Onsager's lower bound for Ta⁴⁷⁺

Ta⁴⁷⁺ (iron-like tantalum) has 26 electrons and a fixed nucleus, with H = Σᵢ(−½∇ᵢ² − 73/rᵢ) + W (continuum, nonrelativistic, atomic units), where W sums 1/rᵢⱼ over 325 pairs. Bound its lowest energy E by replacing W with a one-electron potential.

Bounds are rounded outwards (lower ones down, upper ones up). Gaps and percentages come from the printed numbers.

The Hartree–Fock determinant [Ar] 3d⁸ ³F gives E ≤ −13130. Its repulsion, 2095, is a spherical Hartree energy of 2300 less X = 205 for exchange and self-interaction. Dropping W leaves hydrogenic shells with 2, 8 and 16 electrons, so E ≥ −73²(2/2 + 8/8 + 16/18) ≥ −15395.

Smear each electron into a unit cloud ∝ exp(−|x − xᵢ|²/s²). By Newton's theorem two clouds repel by at most 1/rᵢⱼ, and the 26 clouds minus any screening charge σ have positive Coulomb energy, a square that we drop. If σ is a sum of Gaussians with charges q and radii a,

W ≥ Σᵢu(rᵢ) − D,  u(r) = Σq erf(r/√(a² + s²))/r − 1/(√(2π)s),  D = ΣΣqq′/√(π(a² + a′²)).

The electrons are now independent, so E is at least the sum of the 26 lowest levels of −½∇² − 73/r + u, less D. One Gaussian, with q = 23.6, a = 0.11 and s = 0.041, makes u = 23.6 erf(r/√0.013781)/r − 1/(0.041√(2π)) and D = 23.6²/(0.11√(2π)) ≤ 2019.96. Sturm counts bound the levels from below, per electron: 1s² −2450.40, 2s² −484.16, 2p⁶ −475.32, 3s² −182.73, 3p⁶ −176.25, 3d⁸ −161.04, so E ≥ −11432.32 − 2019.96 ≥ −13453.

Mean radii run from 0.021 to 0.22, so let each electron take, at each r, the allowed s that makes u largest. Each row refits the parameters (the first four rows start from the later ones), and its gap is measured from −13130.

Gaussians in σ | total charge | allowed widths | E ≥ | gap | gap/X | seconds
1 | 23.6 | 0.041 | −13453 | 323 | 1.58 | 0.9
3 | 25.8 | 0.037 | −13414 | 284 | 1.39 | 0.7
3 | 25.86 | 0.024, 0.06 | −13350 | 220 | 1.07 | 0.9
3 | 26 | 0.019, 0.035, 0.068 | −13335 | 205 | 1.00 | 0.9
1 | 22.8 | all | −13395 | 265 | 1.29 | 0.6
2 | 25.3 | all | −13323 | 193 | 0.941 | 0.8
3 | 25.8 | all | −13319 | 189 | 0.922 | 2

Of the first row's gap, more Gaussians alone remove 12%, free widths alone 18%, and both 41%.

With the single width 0.037, (q, a) = (1.5, 0.039), (5.6, 0.063), (18.7, 0.16) gives D ≤ 2100.81 and, per electron, the lower bounds 1s² −2434.35, 2s² −481.20, 2p⁶ −470.15, 3s² −178.48, 3p⁶ −172.21, 3d⁸ −158.77, so E ≥ −11312.38 − 2100.81 ≥ −13414.

The last row's (q, a) = (2, 0.021), (6.7, 0.064), (17.1, 0.17) gives D ≤ 2203.49 (the unrounded sum of self-energies near 76.0, 280, 686 and cross terms near 224, 225, 712). At a few radii, with one term for each Gaussian and the smeared electron's self-energy last, adding the terms as rounded:

r | best s | u(r) | screened charge 73 − ru
0.01 | 0.014 | 85 + 115 + 113 − 28 = 285 | 70.2
0.02 | 0.016 | 72 + 111 + 112 − 25 = 270 | 67.6
0.05 | 0.026 | 38.6 + 93.0 + 109.1 − 15.3 = 225.4 | 61.7
0.1 | 0.041 | 20.0 + 62.8 + 99.4 − 9.7 = 172.5 | 55.8
0.2 | 0.072 | 10.0 + 33.4 + 74.8 − 5.5 = 112.7 | 50.5
0.5 | 0.22 | 3.99 + 13.37 + 33.82 − 1.81 = 49.37 | 48.3

Its lowest levels, beside those of the bare nucleus:

subshell | electrons | −73²/2n² | level ≥ | running sum
1s | 2 | −2665 | −2396.03 | −4792.06
2s | 2 | −666 | −474.95 | −5741.96
2p | 6 | −666 | −461.04 | −8508.20
3s | 2 | −296 | −174.24 | −8856.68
3p | 6 | −296 | −167.92 | −9864.20
3d | 8 | −296 | −156.30 | −11114.60

So E ≥ −11114.60 − 2203.49 ≥ −13319, and the gap of 189 is 1.4% of the upper bound's size and 9.0% of the repulsion. Deleting each Gaussian in turn, without refitting, costs 67, 296 and 699.

Evaluating each step in the determinant splits the gap (uncertified):

source | first row | last row
smearing | 165 | 84
square: clouds about their spherical mean | 118 | 102
square: that mean minus σ | 35 | 1
the rest: orbital relaxation, mesh and rounding | 5 | 2

The hole energy, u minus the potential of σ, stands in for exchange. Per electron:

orbital | ⟨r⟩ | s there | exchange | hole energy | ratio
1s | 0.021 | 0.016 | −25.5 | −39.0 | 1.5
2s | 0.087 | 0.037 | −10.1 | −17.8 | 1.8
2p | 0.074 | 0.033 | −10.1 | −19.8 | 2.0
3s | 0.22 | 0.079 | −4.76 | −8.80 | 1.8
3p | 0.21 | 0.075 | −4.58 | −9.33 | 2.0
3d | 0.18 | 0.066 | −4.58 | −9.95 | 2.2

Summed over the determinant's electrons, hole energies overshoot exchange by 27, 74 and 80 in shells n = 1, 2 and 3. The gap is 1.2 times the 3d orbital's binding energy, 153.